Which importance score picks the best cubic operators

Example 1: MgSe at 1.97 Å (singlet), in 6-31G*

MgSe, with its nuclei 1.97 Å apart along z. We keep 8 electrons in 31 localized RHF/6-31G* orbitals, and freeze 38 core electrons. Filled in Hartree–Fock: 1 = σ(Mg–Se), 2 = πx(Mg–Se), 3 = πy(Mg–Se), 4 = sp(Se). Empty: 5 = sp(Mg), 6 = σ*(Mg–Se), 7 = πx*(Mg–Se), 8 = πy*(Mg–Se). Outer (empty, and beyond the valence shells): 9–17 = s, px, py, pz, dxy, dyz, dz², dxz, dx²−y² on Mg; 18–31 = s, px, py, pz, dxy, dyz, dz², dxz, dx²−y², dxy′, dyz′, dz²′, dxz′, dx²−y²′ on Se.

H is the Hamiltonian in these orbitals, defined by its integrals rounded to doubles, and E₀ is its lowest singlet energy, in this finite basis and not the continuum. Energies are in millihartree, measured from the Hartree–Fock energy, rounded to −2599.09427 hartree. Hartree–Fock means the solution that our iterations reach, which need not be the lowest. Bounds are proved, rounding errors included, and other numbers are only computed. The bounds are rounded outwards, and the windows between them come from the printed numbers. A solve can stop short of its optimum, usually by under 0.1 millihartree, so two solves of the same program can differ slightly.

A lower bound L comes from a semidefinite program that writes H − L as a sum of squares, plus terms that vanish at this electron number and spin. The P, Q and G conditions supply the squares O†O in which O is a sum of terms a_p a_q (P), of terms a†_p a†_q (Q), or of terms a†_p a_q and a constant (G). The T2′ condition supplies (C + u)†(C + u) + (C + v)(C + v)†, whose three-body parts cancel. Here C is a sum of cubic terms a†_p a_q a_r, and u and v are sums of single annihilators. We use the doublet part of T2′, in which C has spin ½ and is a sum of terms E_pq a_r, where E_pq = a†_p↑ a_q↑ + a†_p↓ a_q↓. The dual program minimizes the energy over one- and two-electron density matrices that give the vanishing terms a zero mean and no allowed square a negative one. No real state need have these relaxed density matrices. A square's mean is a quadratic form in its coefficients, so each condition says that this form's matrix has no negative eigenvalue. To write it, we normal-order the terms with respect to Hartree–Fock, and count distinct products of spin-orbital operators as orthonormal.

An upper bound comes from a trial state, for which we try two or more choices of orbitals and starting point, suggested by a rough solve with T2′, and keep the most promising. Apart from the bound, we compute the state's second-order perturbation correction, from a random sample of its terms if there are too many to sum.

A selected-CI trial state of about 500,000 determinants in natural orbitals gives E₀ ≤ −158.2, and second-order perturbation theory would lower its energy by 0.19. P, Q and G give E₀ ≥ −197.5, so the window between the bounds is 39.3 wide.

The whole T2′ matrix has rows for 31³ = 29791 index triples pqr. It gives E₀ ≥ −160.1, a window of 1.9. We now start from no triples, and add them in batches. In each round every score below proposes the remaining triples that it ranks highest, we solve with each proposal, and we keep the one that gains most. The batches' sizes are drawn at random, first as 2% to 4% of all triples and then as 45% to 90% of those that we have, and rounded to one figure. We stop once we have 97% of the whole matrix's gain, or when the next batch, before rounding, would take us past 70% of its triples. The triples pqr and prq go together, with the larger of their scores. We work out the scores with energies in hartree, and add 10⁻⁷ d_p d_q d_r to break ties. Here d_p is how far the trial state's occupation of p lies from Hartree–Fock's, and Γ_ps,qr = Σ_στ ⟨a†_pσ a†_sτ a_rτ a_qσ⟩ is the two-electron density matrix.
- occupied indices: how many of p, q and r are occupied in Hartree–Fock.
- occupied annihilators: how many of q and r are occupied in Hartree–Fock.
- integrals: the sum of (pq|sr)² over s ≠ r.
- amplitudes: the sum over s of the squared first-order amplitude (pq|sr)/(|f_p − f_q| + |f_s − f_r|), with f the diagonal of the spin-averaged Fock matrix, when q and r are occupied and p and s empty or the reverse.
- trial Γ: the sum of Γ_ps,qr² over s in the trial state, for p and s different from q and r.
- eigenvectors: the squared coefficient of the triple in the ten lowest eigenvectors of the whole T2′ matrix at the present relaxed density matrices, each weighted by the size of its eigenvalue, and averaged over pqr and prq.
- weighted eigenvectors: the triple's diagonal element in the whole T2′ matrix at the present relaxed density matrices, times its squared coefficient in the ten lowest eigenvectors, each weighted by the size of its eigenvalue, and averaged over pqr and prq.

In order of the orbitals, d = 0.078, 0.067, 0.067, 0.073, 0.047, 0.055, 0.034, 0.034, 0.003, 0.002, 0.002, 0.001, 0.003, 0.004, 0.001, 0.004, 0.003, 0.004, 0.008, 0.008, 0.006, 0.013, 0.012, 0.012, 0.012, 0.013, 0.001, 0.001, 0.001, 0.001, 0.001.

Before trying a change, we find the lowest and the fifth-lowest eigenvalue of the enlarged T2′ matrix at the present relaxed density matrices, in thousandths. A negative eigenvalue is a violation, and any above −0.05 is shown as 0. For each proposal we also give its two highest triples, and its commonest patterns. A pattern such as e†ff says that p is an empty valence orbital and q and r are filled, and o is outer.

Round 1, with a batch of at most 900 triples.
score | highest triples | patterns | lowest eigenvalue | fifth
occupied indices | (1,1,1) (1,4,1) | f†fo 48%, o†ff 24%, f†fe 14% | −11.1 | −5.0
occupied annihilators | (1,1,1) (1,4,1) | o†ff 41%, f†fo 16%, f†fe 14% | −10.7 | −5.9
integrals | (29,29,6) (30,30,6) | o†oo 37%, o†eo 16%, f†fo 16% | −7.0 | −0.7
amplitudes | (8,3,3) (7,2,2) | f†eo 32%, f†oo 29%, o†ff 27% | −12.5 | −4.1
trial Γ | (6,1,1) (8,3,1) | f†oo 31%, o†ff 26%, f†eo 24% | −12.7 | −4.6
eigenvectors | (4,1,1) (4,4,3) | f†fo 18%, o†fo 14%, e†fo 12% | −19.6 | −6.9
weighted eigenvectors | (4,1,1) (4,4,3) | f†eo 25%, f†oo 24%, o†ff 11% | −25.1 | −7.2
Gains (here and below, from the unrounded bounds), largest first: occupied annihilators 17.1, occupied indices 12.2, weighted eigenvectors 10.4, amplitudes 7.4, eigenvectors 7.3, trial Γ 6.3, integrals 1.5.
The best proposal makes 900 triples and gives E₀ ≥ −180.4, a window of 22.2.

Round 2, with a batch of at most 700 triples.
score | highest triples | patterns | lowest eigenvalue | fifth
occupied indices | (2,25,3) (3,25,2) | f†fo 85% | −2.2 | −0.5
occupied annihilators | (2,25,3) (3,25,2) | e†fo 35%, o†fe 35%, f†fo 30% | −4.5 | −2.3
integrals | (29,29,6) (30,30,6) | o†oo 46%, o†eo 21%, o†fo 14% | −1.9 | −0.9
amplitudes | (3,8,8) (2,7,7) | f†oo 50%, f†eo 43% | −11.5 | −0.5
trial Γ | (1,6,6) (3,8,5) | f†oo 53%, f†eo 39% | −11.3 | −0.5
eigenvectors | (1,6,6) (22,26,2) | o†fo 24%, e†fo 21%, o†fe 14% | −7.5 | −2.9
weighted eigenvectors | (1,6,6) (1,6,5) | f†oo 31%, f†eo 30% | −13.6 | −2.2
Gains, largest first: weighted eigenvectors 7.7, eigenvectors 7.6, occupied annihilators 6.6, amplitudes 4.0, trial Γ 3.8, integrals 1.8, occupied indices 1.4.
The best proposal makes 1600 triples and gives E₀ ≥ −172.7, a window of 14.5.

Round 3, with a batch of at most 1000 triples.
score | highest triples | patterns | lowest eigenvalue | fifth
occupied indices | (2,25,3) (3,23,2) | f†fo 56%, e†fo 17%, o†fe 15% | −1.9 | −1.2
occupied annihilators | (2,25,3) (3,23,2) | f†fo 33%, e†fo 30%, o†fe 28% | −2.3 | −1.4
integrals | (29,29,6) (30,30,6) | o†oo 43%, o†fo 18%, o†eo 17% | −1.8 | −0.9
amplitudes | (2,25,25) (3,20,8) | f†oo 75%, f†eo 24% | −1.3 | −0.1
trial Γ | (2,20,19) (3,20,19) | f†oo 61%, f†eo 20% | −1.6 | −0.5
eigenvectors | (8,22,22) (22,22,5) | o†fo 36%, e†fo 18%, o†eo 13% | −3.1 | −2.2
weighted eigenvectors | (2,25,25) (3,14,8) | f†oo 22%, f†eo 14%, o†fo 12% | −3.2 | −2.2
Gains, largest first: eigenvectors 5.3, weighted eigenvectors 4.8, occupied annihilators 4.7, occupied indices 3.2, integrals 2.6, trial Γ 1.7, amplitudes 0.94.
The best proposal makes 2599 triples and gives E₀ ≥ −167.4, a window of 9.2.

Round 4, with a batch of at most 2000 triples.
score | highest triples | patterns | lowest eigenvalue | fifth
occupied indices | (2,25,3) (3,23,2) | f†fo 26%, o†fe 19%, f†eo 17% | −1.3 | −0.9
occupied annihilators | (2,25,3) (3,23,2) | o†fo 31%, f†fo 26%, o†fe 23% | −1.3 | −0.9
integrals | (29,29,6) (30,30,6) | o†oo 37%, o†eo 15%, o†fo 14% | −1.4 | −0.6
amplitudes | (2,25,25) (3,20,8) | f†oo 67%, f†eo 20% | −1.7 | −0.4
trial Γ | (2,20,19) (3,20,19) | f†oo 51%, f†eo 14% | −1.8 | −0.7
eigenvectors | (17,22,17) (22,8,1) | o†fo 36%, o†eo 15%, e†fo 11% | −1.9 | −1.1
weighted eigenvectors | (2,25,25) (2,16,7) | f†oo 28%, f†eo 13%, o†fe 12% | −2.3 | −1.0
Gains, largest first: eigenvectors 4.1, weighted eigenvectors 3.8, occupied annihilators 3.6, occupied indices 3.1, integrals 2.9, trial Γ 2.7, amplitudes 1.7.
The best proposal makes 4598 triples and gives E₀ ≥ −163.4, a window of 5.2.

Round 5, with a batch of at most 4000 triples.
score | highest triples | patterns | lowest eigenvalue | fifth
occupied indices | (2,24,3) (1,20,1) | o†fo 34%, f†oo 24%, f†eo 13% | −1.0 | −0.4
occupied annihilators | (2,24,3) (6,26,4) | o†fo 72%, f†fo 11% | −0.6 | −0.3
integrals | (29,29,6) (30,30,6) | o†oo 32%, o†fo 15%, o†eo 15% | −0.7 | −0.3
amplitudes | (3,20,8) (2,19,7) | f†oo 36%, f†eo 12%, f†fo 11% | −1.2 | −0.4
trial Γ | (2,20,19) (3,20,19) | f†oo 31%, o†fo 14%, e†oo 12% | −1.3 | −0.3
eigenvectors | (13,26,13) (23,6,6) | o†fo 30%, o†oo 25%, o†eo 21% | −0.8 | −0.4
weighted eigenvectors | (3,14,8) (3,5,5) | f†oo 27%, e†oo 12%, f†eo 10% | −1.4 | −0.5
Gains, largest first: weighted eigenvectors 2.1, trial Γ 1.9, occupied indices 1.8, integrals 1.8, amplitudes 1.8, eigenvectors 1.8, occupied annihilators 1.6.
The best proposal makes 8597 triples and gives E₀ ≥ −161.2, a window of 3.0.

So 29% of the triples gain 36.3 of the possible 37.4, or 97%.

Example 2: [Cl···H···SH]⁻ with H1 1.32 Å from Cl and 2.03 Å from S (singlet), in 6-31G*

The definitions and methods carry over from above, with every symbol now referring to this example.

The reacting complex [Cl···H···SH]⁻, with H1 1.32 Å from Cl and 2.03 Å from S, in a straight line. Its nuclei are fixed at these points, in Å:
H1 0.031 −0.347 0
Cl 0.003 −1.667 0
S 0.073 1.682 0
H4 −1.251 1.765 0
We keep 16 electrons in 30 localized RHF/6-31G* orbitals, and freeze 20 core electrons. Filled in Hartree–Fock: 1 = σ(H1–Cl), 2 = s(Cl), 3 = p(Cl), 4 = pz(Cl), 5 = s(S), 6 = p(S), 7 = pz(S), 8 = σ(S–H4). Empty: 9 = σ*(H1–Cl), 10 = σ*(S–H4). Outer (empty, and beyond the valence shells): 11 = s on H1; 12–20 = s, px, py, pz, dxy, dyz, dz², dxz, dx²−y² on Cl; 21–29 = s, px, py, pz, dxy, dyz, dz², dxz, dx²−y² on S; 30 = s on H4.

Energies are in millihartree, measured from the Hartree–Fock energy, rounded to −858.18280 hartree.

A selected-CI trial state of about 500,000 determinants in localized orbitals gives E₀ ≤ −289.5, and second-order perturbation theory would lower its energy by 3.3. P, Q and G give E₀ ≥ −381.8, so the window between the bounds is 92.3 wide.

The whole T2′ matrix has rows for 30³ = 27000 index triples pqr. It gives E₀ ≥ −295.3, a window of 5.8. We now start from no triples, and add them in batches.
- least change: the least of d_p, d_q and d_r.
- median change: the median of d_p, d_q and d_r.
- relaxed Γ: the sum of Γ_ps,qr² over s in the present relaxed density matrices, for p and s different from q and r.
- discrepancy: the sum over s of the squared difference between the present relaxed Γ_ps,qr and the trial state's.
- random: a random number.

In order of the orbitals, d = 0.031, 0.023, 0.032, 0.032, 0.030, 0.041, 0.036, 0.035, 0.035, 0.034, 0.003, 0.007, 0.012, 0.006, 0.012, 0.011, 0.011, 0.011, 0.012, 0.011, 0.008, 0.006, 0.012, 0.016, 0.009, 0.011, 0.010, 0.010, 0.009, 0.003.

Round 1, with a batch of at most 700 triples.
score | highest triples | patterns | lowest eigenvalue | fifth
least change | (6,6,6) (6,7,6) | f†ff 45%, f†fe 28%, e†ff 14% | −7.9 | −4.1
median change | (6,6,6) (6,7,6) | f†fo 46%, f†ff 23%, o†ff 23% | −3.5 | −1.0
occupied indices | (6,6,6) (6,7,6) | f†ff 73%, f†fe 18% | −5.9 | −3.8
relaxed Γ | (8,10,10) (10,8,8) | f†oo 36%, o†ff 36%, f†eo 19% | −14.7 | −7.9
discrepancy | (7,7,6) (6,7,6) | o†ff 32%, f†ff 16%, f†oo 13% | −17.1 | −9.1
weighted eigenvectors | (8,10,10) (1,9,9) | f†oo 42%, f†eo 22%, f†ff 13% | −23.1 | −15.4
random | (16,18,10) (29,24,18) | o†oo 28%, o†fo 24%, f†oo 12% | 0 | 0
Gains (here and below, from the unrounded bounds), largest first: weighted eigenvectors 30.0, relaxed Γ 22.4, discrepancy 15.2, least change 0.92, occupied indices 0.63, median change 0.56, random 0.00.
The best proposal makes 699 triples and gives E₀ ≥ −351.8, a window of 62.3.

Round 2, with a batch of at most 600 triples.
score | highest triples | patterns | lowest eigenvalue | fifth
least change | (7,6,6) (6,7,7) | f†ff 47%, f†fe 30%, e†ff 13% | −7.3 | −2.9
median change | (7,6,6) (8,6,6) | f†fo 52%, o†ff 22%, f†ff 21% | −4.6 | −1.6
occupied indices | (7,6,6) (8,6,6) | f†ff 70%, f†fe 21% | −8.2 | −2.8
relaxed Γ | (24,7,7) (15,4,3) | o†ff 51%, f†oo 26% | −3.9 | −2.8
discrepancy | (2,6,2) (2,9,2) | o†ff 36%, f†fo 22%, f†oo 14% | −8.5 | −4.3
weighted eigenvectors | (4,8,4) (8,8,4) | f†oo 34%, f†ff 16%, f†eo 11% | −12.3 | −6.3
random | (28,27,20) (21,23,20) | o†oo 29%, o†fo 28%, f†oo 10% | −1.7 | −0.9
Gains, largest first: relaxed Γ 15.9, weighted eigenvectors 12.3, discrepancy 7.1, median change 2.1, occupied indices 2.1, least change 2.0, random 1.4.
The best proposal makes 1299 triples and gives E₀ ≥ −335.9, a window of 46.4.

Round 3, with a batch of at most 1000 triples.
score | highest triples | patterns | lowest eigenvalue | fifth
least change | (7,6,6) (6,7,7) | f†ff 42%, f†fe 24%, f†fo 10% | −7.5 | −3.5
median change | (7,6,6) (8,6,6) | f†fo 35%, f†ff 13%, e†fo 11% | −4.5 | −2.5
occupied indices | (7,6,6) (8,6,6) | f†ff 42%, f†fe 24%, f†fo 22% | −7.4 | −3.4
relaxed Γ | (19,6,4) (19,6,3) | f†oo 36%, o†ff 30% | −4.7 | −2.7
discrepancy | (2,6,2) (2,9,2) | o†ff 30%, f†fo 27%, f†oo 21% | −6.9 | −3.1
weighted eigenvectors | (8,8,4) (4,8,4) | f†oo 20%, f†fo 19%, f†ff 18% | −9.7 | −7.0
random | (7,25,18) (28,29,8) | o†oo 30%, o†fo 23%, f†oo 12% | −1.0 | −0.7
Gains, largest first: weighted eigenvectors 12.1, relaxed Γ 10.4, discrepancy 6.5, occupied indices 5.3, least change 5.2, median change 4.9, random 1.7.
The best proposal makes 2298 triples and gives E₀ ≥ −323.8, a window of 34.3.

Round 4, with a batch of at most 2000 triples.
score | highest triples | patterns | lowest eigenvalue | fifth
least change | (7,6,6) (6,7,7) | f†fo 25%, f†ff 12%, o†fo 12% | −2.0 | −1.4
median change | (7,6,6) (4,6,6) | f†fo 27%, e†fo 15%, o†fe 14% | −2.0 | −1.5
occupied indices | (7,6,6) (6,7,7) | f†fo 57%, o†ff 21%, f†ff 12% | −1.5 | −1.0
relaxed Γ | (19,6,3) (19,6,4) | f†oo 36%, o†ff 27% | −2.4 | −1.9
discrepancy | (6,9,3) (2,7,2) | f†oo 29%, o†ff 28%, f†fo 19% | −2.0 | −1.5
weighted eigenvectors | (7,6,5) (10,26,10) | o†fo 23%, f†oo 15%, f†fo 14% | −4.5 | −3.8
random | (13,12,1) (8,29,6) | o†oo 34%, o†fo 23%, f†oo 10% | −1.2 | −0.7
Gains, largest first: weighted eigenvectors 17.0, relaxed Γ 10.4, discrepancy 6.9, median change 5.1, least change 4.4, occupied indices 4.3, random 3.3.
The best proposal makes 4297 triples and gives E₀ ≥ −306.8, a window of 17.3.

Round 5, with a batch of at most 2000 triples.
score | highest triples | patterns | lowest eigenvalue | fifth
least change | (6,8,7) (8,7,6) | f†fo 23%, o†fo 15% | −0.8 | −0.4
median change | (2,6,6) (6,15,6) | f†fo 31%, o†fe 14%, e†fo 13% | −0.7 | −0.4
occupied indices | (6,8,7) (8,7,6) | f†fo 59%, o†ff 24% | −0.6 | −0.3
relaxed Γ | (19,6,4) (16,6,4) | f†oo 45%, o†ff 30% | −0.8 | −0.7
discrepancy | (22,7,4) (28,5,4) | f†oo 40%, o†ff 32%, f†fo 13% | −0.7 | −0.5
weighted eigenvectors | (2,4,3) (13,9,9) | o†fo 24%, f†oo 16%, o†oo 15% | −2.0 | −1.4
random | (18,13,11) (10,11,5) | o†oo 36%, o†fo 25%, f†oo 11% | −0.5 | −0.3
Gains, largest first: weighted eigenvectors 6.6, relaxed Γ 4.1, discrepancy 3.1, median change 2.1, occupied indices 2.1, least change 2.0, random 1.6.
The best proposal makes 6296 triples and gives E₀ ≥ −300.2, a window of 10.7.

Round 6, with a batch of at most 4000 triples.
score | highest triples | patterns | lowest eigenvalue | fifth
least change | (8,7,6) (8,9,7) | o†fo 24%, f†fo 20% | −0.4 | −0.3
median change | (6,15,6) (19,6,6) | f†fo 46%, o†ff 18%, o†fe 11% | −0.5 | −0.4
occupied indices | (8,7,6) (3,7,6) | f†fo 47%, o†ff 18% | −0.6 | −0.4
relaxed Γ | (19,7,3) (26,7,1) | f†oo 35%, o†ff 18%, o†fo 15% | −0.6 | −0.5
discrepancy | (19,7,3) (27,8,1) | f†oo 34%, o†ff 18%, f†fo 16% | −0.6 | −0.5
weighted eigenvectors | (26,24,7) (4,17,4) | o†fo 28%, o†oo 20%, f†oo 14% | −1.0 | −0.8
random | (17,17,17) (11,23,10) | o†oo 36%, o†fo 26% | −0.3 | −0.3
Gains, largest first: weighted eigenvectors 3.1, relaxed Γ 2.8, discrepancy 2.4, occupied indices 2.1, median change 2.0, least change 1.6, random 1.3.
The best proposal makes 10296 triples and gives E₀ ≥ −297.0, a window of 7.5.

So 38% of the triples gain 84.8 of the possible 86.5, or 98%.

Example 3: the molecule CH₄O₂Se (SMILES C=[Se](O)O) with its H5–C–Se–O3 dihedral at 95°, in 3-21G

The definitions and methods carry over from above, with every symbol now referring to this example.

The molecule CH₄O₂Se (SMILES C=[Se](O)O, with its heavy atoms numbered from the left), turned about its C–Se bond so that the dihedral H5–C–Se–O3 is 95° (from 111°). Its nuclei are fixed at these points, in Å:
C 0.694 −0.154 −1.559
Se −0.279 0.221 −0.167
O3 −0.484 −1.299 1.077
O4 0.957 0.768 0.964
H5 0.185 −0.461 −2.452
H6 1.754 −0.31 −1.48
H7 −1.202 −1.882 0.833
H8 0.804 0.316 1.799
We keep 26 electrons in 40 localized RHF/3-21G orbitals, and freeze 34 core electrons. Filled in Hartree–Fock: 1 = σ(C–Se), 2 = π(C–Se), 3 = σ(C–H5), 4 = σ(C–H6), 5 = sp(Se), 6 = σ(Se–O3), 7 = σ(Se–O4), 8 = sp(O3), 9 = p(O3), 10 = σ(O3–H7), 11 = sp(O4), 12 = p(O4), 13 = σ(O4–H8). Empty: 14 = σ*(C–Se), 15 = σ*(C–Se–O3), 16 = σ*(C–H5), 17 = σ*(C–H6), 18 = σ*(Se–O4), 19 = σ*(O3–H7), 20 = σ*(O4–H8). Outer (empty, and beyond the valence shells): 21–24 = s, px, py, pz on C; 25–28 = s, px, py, pz on Se; 29–32 = s, px, py, pz on O3; 33–36 = s, px, py, pz on O4; 37 = s on H5; 38 = s on H6; 39 = s on H7; 40 = s on H8.

Energies are in millihartree, measured from the Hartree–Fock energy, rounded to −2577.18944 hartree.

A selected-CI trial state of about 500,000 determinants in localized orbitals gives E₀ ≤ −415.1, and second-order perturbation theory would lower its energy by 24.6. P, Q and G give E₀ ≥ −568.5, so the window between the bounds is 153.4 wide.

The whole T2′ matrix has rows for 40³ = 64000 index triples pqr. It gives E₀ ≥ −443.9, a window of 28.8. We now start from no triples, and add them in batches.
- least change: the least of d_p, d_q and d_r.
- product: d_p d_q d_r.
- occupied annihilators: how many of q and r are occupied in Hartree–Fock.
- exchange: the exchange integral (pq|qp) times d_r.
- integrals: the sum of (pq|sr)² over s ≠ r.
- relaxed Γ: the sum of Γ_ps,qr² over s in the present relaxed density matrices, for p and s different from q and r.
- trial Γ: the sum of Γ_ps,qr² over s in the trial state, for p and s different from q and r.

In order of the orbitals, d = 0.025, 0.077, 0.024, 0.024, 0.019, 0.042, 0.033, 0.014, 0.017, 0.025, 0.013, 0.015, 0.022, 0.036, 0.104, 0.019, 0.019, 0.041, 0.023, 0.021, 0.002, 0.003, 0.006, 0.003, 0.004, 0.004, 0.003, 0.003, 0.004, 0.008, 0.006, 0.009, 0.004, 0.008, 0.009, 0.004, 0.002, 0.002, 0.002, 0.002.

Round 1, with a batch of at most 2000 triples.
score | highest triples | patterns | lowest eigenvalue | fifth
least change | (15,15,15) (2,15,15) | f†fe 29%, f†ff 26%, e†fe 18% | −13.8 | −7.1
product | (15,15,15) (15,15,2) | f†fe 28%, e†fe 19%, f†ff 15% | −27.5 | −12.3
occupied annihilators | (15,2,2) (2,2,2) | f†ff 57%, e†ff 37% | −18.8 | −2.6
exchange | (11,15,11) (8,15,8) | o†fo 26%, f†ff 17%, o†eo 16% | −10.0 | −4.3
integrals | (34,34,18) (11,18,11) | f†fo 13%, o†fo 12% | −10.3 | −6.1
relaxed Γ | (2,15,15) (15,2,2) | e†ff 25%, f†eo 23%, o†ff 21% | −25.8 | −11.7
trial Γ | (2,15,15) (15,2,2) | f†eo 26%, e†ff 20%, o†ff 19% | −22.3 | −11.5
Gains (here and below, from the unrounded bounds), largest first: trial Γ 28.5, relaxed Γ 27.8, integrals 16.7, product 4.2, exchange 3.8, occupied annihilators 2.1, least change 2.0.
The best proposal makes 2000 triples and gives E₀ ≥ −539.9, a window of 124.8.

Round 2, with a batch of at most 1000 triples.
score | highest triples | patterns | lowest eigenvalue | fifth
least change | (15,15,15) (15,15,2) | f†ff 34%, f†fe 31%, e†fe 19% | −17.2 | −11.3
product | (15,15,15) (15,15,2) | f†fe 30%, e†fe 28%, f†ff 17% | −19.3 | −12.0
occupied annihilators | (2,2,2) (2,6,2) | f†ff 71%, e†ff 27% | −9.8 | −7.5
exchange | (11,15,11) (8,15,8) | o†fo 26%, f†ff 23%, o†eo 18% | −18.7 | −11.6
integrals | (34,34,18) (11,18,11) | o†fo 16%, f†fo 16%, o†oo 12% | −15.3 | −8.3
relaxed Γ | (3,18,18) (17,5,3) | e†ff 29%, o†ff 27%, f†eo 22% | −6.6 | −4.9
trial Γ | (7,27,15) (18,14,7) | f†eo 31%, o†ff 21%, e†ff 12% | −5.1 | −3.5
Gains, largest first: integrals 27.4, exchange 22.6, least change 13.4, relaxed Γ 12.2, product 11.6, trial Γ 11.4, occupied annihilators 8.7.
The best proposal makes 3000 triples and gives E₀ ≥ −512.5, a window of 97.4.

Round 3, with a batch of at most 3000 triples.
score | highest triples | patterns | lowest eigenvalue | fifth
least change | (15,15,15) (2,6,2) | f†fe 31%, e†fe 23%, f†ff 22% | −13.3 | −9.8
product | (15,15,15) (15,18,15) | f†fe 28%, f†ff 20%, e†fe 18% | −14.2 | −10.6
occupied annihilators | (2,6,2) (2,7,2) | f†ff 62%, e†ff 24%, o†ff 14% | −10.2 | −7.0
exchange | (20,20,15) (11,11,2) | o†fo 20%, f†fo 11%, f†ff 11% | −12.0 | −7.8
integrals | (14,18,14) (1,27,1) | o†fo 16%, f†fo 14%, o†oo 14% | −11.9 | −7.8
relaxed Γ | (28,2,2) (3,18,18) | o†ff 31%, f†eo 28%, e†ff 17% | −8.5 | −6.0
trial Γ | (7,27,15) (18,14,7) | f†eo 26%, o†ff 21%, f†oo 14% | −7.9 | −5.4
Gains, largest first: trial Γ 26.6, integrals 25.0, relaxed Γ 22.9, exchange 18.7, product 16.6, least change 14.8, occupied annihilators 14.6.
The best proposal makes 5999 triples and gives E₀ ≥ −485.9, a window of 70.8.

Round 4, with a batch of at most 4000 triples.
score | highest triples | patterns | lowest eigenvalue | fifth
least change | (15,15,15) (2,6,2) | f†fe 33%, f†ff 27%, e†fe 22% | −11.8 | −8.9
product | (15,15,15) (15,18,15) | f†fe 26%, f†ff 23%, e†fe 16% | −11.8 | −8.7
occupied annihilators | (2,6,2) (2,7,2) | f†ff 52%, o†ff 37%, e†ff 12% | −9.9 | −6.8
exchange | (20,20,15) (11,11,2) | o†fo 18%, f†fo 12%, o†eo 11% | −10.2 | −7.7
integrals | (14,18,14) (1,27,1) | o†oo 16%, o†fo 14%, f†fo 12% | −11.1 | −7.9
relaxed Γ | (16,13,11) (28,12,9) | o†ff 36%, f†oo 28%, f†eo 18% | −4.8 | −3.4
trial Γ | (8,27,14) (2,19,16) | o†ff 21%, f†eo 20%, f†oo 20% | −4.2 | −3.4
Gains, largest first: integrals 22.4, exchange 17.7, trial Γ 13.7, product 13.4, least change 12.4, occupied annihilators 11.5, relaxed Γ 9.8.
The best proposal makes 9998 triples and gives E₀ ≥ −463.4, a window of 48.3.

Round 5, with a batch of at most 7000 triples.
score | highest triples | patterns | lowest eigenvalue | fifth
least change | (14,18,15) (14,18,2) | f†fe 27%, f†ff 25%, e†fe 13% | −4.5 | −3.8
product | (7,15,2) (19,15,15) | f†fe 23%, f†ff 20%, e†fe 12% | −4.7 | −3.8
occupied annihilators | (7,2,2) (10,2,2) | o†ff 34%, f†ff 25%, f†fe 17% | −4.1 | −3.3
exchange | (8,8,3) (8,8,4) | o†fo 14%, o†fe 13%, f†fo 13% | −3.4 | −2.8
integrals | (36,33,14) (20,32,8) | o†fo 17%, o†oo 13%, o†eo 11% | −3.5 | −2.8
relaxed Γ | (18,9,1) (15,9,1) | f†oo 32%, o†ff 28%, f†eo 21% | −2.4 | −1.9
trial Γ | (8,27,14) (2,19,16) | f†oo 23%, o†ff 20%, f†eo 19% | −2.7 | −2.1
Gains, largest first: trial Γ 11.7, occupied annihilators 11.0, relaxed Γ 9.8, integrals 9.2, exchange 8.8, product 8.3, least change 7.5.
The best proposal makes 16997 triples and gives E₀ ≥ −451.7, a window of 36.6.

Round 6, with a batch of at most 10000 triples.
score | highest triples | patterns | lowest eigenvalue | fifth
least change | (7,15,2) (7,6,2) | f†ff 17%, f†fo 16%, f†fe 14% | −3.3 | −2.3
product | (7,15,2) (13,15,2) | f†ff 17%, f†fo 17%, f†fe 14% | −3.6 | −2.5
occupied annihilators | (13,2,2) (7,6,2) | f†fo 22%, f†ff 17%, e†fo 14% | −3.1 | −2.3
exchange | (8,8,3) (8,8,4) | o†fo 18%, f†fo 12%, o†eo 11% | −3.2 | −2.1
integrals | (36,33,14) (33,37,33) | o†fo 19%, o†oo 16%, o†eo 14% | −2.8 | −1.9
relaxed Γ | (40,9,2) (35,9,2) | f†oo 25%, f†fo 10% | −2.6 | −2.0
trial Γ | (31,12,10) (2,37,26) | f†fo 19%, f†oo 16%, o†fo 12% | −2.2 | −1.7
Gains, largest first: integrals 5.5, trial Γ 5.1, exchange 5.0, relaxed Γ 4.7, product 4.6, occupied annihilators 4.4, least change 3.9.
The best proposal makes 26997 triples and gives E₀ ≥ −446.3, a window of 31.2.

So 42% of the triples gain 122.2 of the possible 124.6, or 98%.